Beyond T2 with three-electron density matrices: arsabenzene (C₅H₅As), (8e, 7o)

The model geometry is planar C2v, with these bond lengths in Å: C1–C2, C1–C5 1.39; C2–C3, C4–C5 1.38; C3–As, C4–As 1.85; C1–H1 1.08; C2–H2, C5–H5 1.08; C3–H3, C4–H4 1.09. Angles: C5–C1–C2 124°, C3–C2–C1 124°, H2–C2–C1 117°, H3–C3–C2 117°. H is the Coulomb Hamiltonian of 8 electrons in the 7 natural orbitals of a ¹A₁ CASSCF/def2-SVP solution, with 30 inner orbitals (16 a₁, 1 a₂, 3 b₁, 10 b₂) kept full. This finite model is defined by its integrals in double precision, and its lower bounds say nothing about the continuum.

Orbitals (C2v labels; main atomic weights):
1 (a₁): on As; As 4s 56%, As 4p 39%
2 (b₁): π(C–C, C–As); C2/C5 2p 41%, C3/C4 2p 29%, C1 2p 22%
3 (a₂): π(C2–C3, C4–C5); C3/C4 2p 51%, C2/C5 2p 48%
4 (b₁): π(C–C, C–As); As 4p 42%, C1 2p 28%
5 (b₁): π*(C–As); As 4p 40%, C1 2p 27%, C3/C4 2p 25%
6 (a₂): π*(C2–C3, C4–C5); C2/C5 2p 51%, C3/C4 2p 48%
7 (b₁): π*(C–C); C2/C5 2p 43%, C3/C4 2p 26%, C1 2p 23%

The determinant Φ with occupations |2222000⟩ lies at −2426.0018 hartree. E is H's lowest singlet eigenvalue, in millihartree (mEh) from there, and −E will be called the correlation energy. How much of the gap that the two-electron conditions leave do the four three-electron conditions close, and which of them matter?

Energy bounds are rounded outwards (lower ones down, upper ones up). The gaps and percentages that follow come from the printed numbers, except the last sentence's shares, which are rounded to add up to 100%.

⟨H⟩ is linear in the one- and two-electron density matrices (the moments), so its minimum under conditions that every state obeys is a lower bound, here certified in interval arithmetic. The minimizing moments are called the optimum. With annihilators a, occupations n = a†a and their total N, ⟨B†B⟩ ≥ 0 for any linear combination B of monomials aa (D), a†a† (Q) or a†a (G). For aaa (T1) or a†aa (T2), the three-electron terms cancel in ⟨B†B + BB†⟩ ≥ 0. The moments are spin-invariant, and obey the sum rules ⟨X(N − 8)⟩ = ⟨XS_z⟩ = 0 for X = 1 or a†a.

Full CI (152 ¹A₁ functions) gives a state Ψ with the leading weights |2222000⟩ 0.864, |2220200⟩ 0.035, |2211110⟩ 0.034, |2202020⟩ 0.019, |2112011⟩ 0.015, |2121101⟩ 0.014. Ψ proves E ≤ −76.5205 and is numerically exact, so a lower bound's gap to that is its own slack. With two-electron moments alone:
conditions | E ≥ | gap | gap over −E | seconds
DQG | −88.65 | 12.1295 | 16% | 0.1
DQG+T1 | −79.85 | 3.3295 | 4.4% | 0.3
DQG+T1+T2 | −77.108 | 0.5875 | 0.77% | 1.2

T1 and T2 each ask only that a sum of two squares be positive. With three-electron moments as further unknowns, each square can be held positive alone: ⟨B†B⟩ ≥ 0 for B of type aaa (D3) and a†a†a† (Q3), which add up to T1, and a†aa (E3) and a†a†a (F3), which add up to T2. The sum rules, now also with X = a†a†aa, tie the 56 electron triples to the 28 pairs. The unknowns grow from 245 to 2,255, and the new conditions are matrices of these sizes, by spatial symmetry.
operators | a₁ | a₂ | b₁ | b₂
D3, Q3, spin 1/2 | 20 | 36 | 40 | 16
D3, Q3, spin 3/2 | 7 | 12 | 8 | 8
E3, F3, spin 1/2 | 61 | 110 | 124 | 48
E3, F3, spin 3/2 | 27 | 48 | 48 | 24

Each line below adds some of them to DQG+T1+T2. An eigenvalue is the least value of a condition's mean square over B with coefficients of norm 1, and the last column has those below −10⁻⁵ of the conditions left out, at the optimum found. That optimum is uncertified. Its three-electron moments do not enter ⟨H⟩ and need not be unique, so one violated inequality can sometimes be mended at no cost, even where the whole condition cannot.
added | E ≥ | gap over −E | share of the DQG+T1+T2 gap closed | seconds | eigenvalues
D3 and Q3 | −77.092 | 0.75% | 2.7% | 12 | E3 −0.0024, F3 −0.0024
E3 | −76.7189 | 0.26% | 66% | 14 | D3 −0.00003, Q3 −0.0011, F3 −0.0014
F3 | −76.6258 | 0.14% | 82% | 15 | D3 −0.00020, Q3 −0.00003, E3 −0.00044
E3 and F3 | −76.5664 | 0.060% | 92% | 18 | Q3 −0.00003
all four | −76.5637 | 0.056% | 93% | 19 | –

With D3 and Q3, the optimum violates E3, for example on orbitals 2 [π(C–C, C–As)], 3 [π(C2–C3, C4–C5)], 4 [π(C–C, C–As)], 6 [π*(C2–C3, C4–C5)] and 7 [π*(C–C)]. Take B₁ = a†₇↓a₆↑a₂↑, B₂ = a†₄↓a₄↑a₃↑ and B₃ = a†₂↓a₇↑a₆↑.
rounded mean of | Ψ | optimum
B₁†B₁ = n₂↑n₆↑(1−n₇↓) = n₂↑n₆↑ − n₂↑n₆↑n₇↓ | 0.03950 | 0.04032
B₂†B₂ = n₃↑n₄↑(1−n₄↓) | 0.01350 | 0.01398
B₃†B₃ = (1−n₂↓)n₆↑n₇↑ | 0.00077 | 0.00055
B₁†B₂ = a†₂↑a†₆↑a₇↓a†₄↓a₄↑a₃↑ = a†₂↑a†₄↓a†₆↑a₇↓a₄↑a₃↑ | 0.00531 | 0.00566
B₁†B₃ = n₆↑a†₂↑a†₂↓a₇↓a₇↑ | −0.00411 | −0.00453
B₂†B₃ = a†₃↑a†₄↑a₄↓a†₂↓a₇↑a₆↑ = −a†₂↓a†₃↑a†₄↑a₇↑a₆↑a₄↓ | 0.00090 | 0.00125
For B = B₁ − B₂ + 6B₃, the last column gives ⟨B†B⟩ = 0.04032 + 0.01398 + 36×0.00055 − 2×0.00566 − 12×0.00453 − 12×0.00125 = −0.00658, against 0.00998 in Ψ. T2 lets this pass, because the optimum's ⟨BB†⟩ is about 33, which makes up for it. Imposing this 3×3 block alone gains next to nothing.

With E3, the optimum violates F3, for example on orbitals 1 [on As], 2 [π(C–C, C–As)] and 3 [π(C2–C3, C4–C5)]. Take B₁ = a†₁↑a†₃↑a₂↓ and B₂ = a†₁↑a†₂↑a₃↓.
rounded mean of | Ψ | optimum
B₁†B₁ = (1−n₁↑)n₂↓(1−n₃↑) = n₂↓ − n₁↑n₂↓ − n₂↓n₃↑ + n₁↑n₂↓n₃↑ | 0.0000 | 0.0000
B₂†B₂ = (1−n₁↑)(1−n₂↑)n₃↓ | 0.0000 | 0.0000
B₁†B₂ = −(1−n₁↑)a†₂↑a†₂↓a₃↓a₃↑ | 0.0000 | −0.0004
In the last column B₁ has a mean square of about zero, which by Cauchy–Schwarz leaves no room for such a cross term. For B = B₁ + B₂, ⟨B†B⟩ = 0.0000 + 0.0000 − 2×0.0004 = −0.0008, against 0.0000 in Ψ. T2 lets this pass, because the optimum's ⟨BB†⟩ is about 0.038, which makes up for it. Imposing this 2×2 block alone gives E ≥ −76.7128, closing 3.1% of the gap of that rung.

The optima can be compared with Ψ. In this selection, n with no arrow counts both spins, and S is an orbital's spin.
rounded mean of | Ψ | all four | DQG+T1+T2 | DQG
n₁ | 1.996 | 1.996 | 1.996 | 1.995
n₂ | 1.954 | 1.954 | 1.953 | 1.943
n₃ | 1.897 | 1.897 | 1.895 | 1.888
n₄ | 1.869 | 1.869 | 1.868 | 1.859
n₅ | 0.136 | 0.136 | 0.138 | 0.147
n₆ | 0.103 | 0.104 | 0.106 | 0.113
n₇ | 0.043 | 0.044 | 0.044 | 0.055
a†₅↑a†₅↓a₄↓a₄↑ | −0.185 | −0.185 | −0.185 | −0.189
a†₆↑a†₆↓a₃↓a₃↑ | −0.140 | −0.141 | −0.141 | −0.138
a†₇↑a†₇↓a₂↓a₂↑ | −0.050 | −0.050 | −0.049 | −0.032
S₄·S₆ | −0.025 | −0.025 | −0.025 | −0.031
S₃·S₅ | −0.024 | −0.024 | −0.025 | −0.030

So −76.5637 ≤ E ≤ −76.5205. The three-electron conditions divide the gap by about 0.5875/0.0432 = 14, for 16 times the run time. What is left is the sum of the certificate's squares in Ψ. In the one found, before rounding, F3 holds 57%, E3 holds 37%, Q3 holds 5% and the others 1%.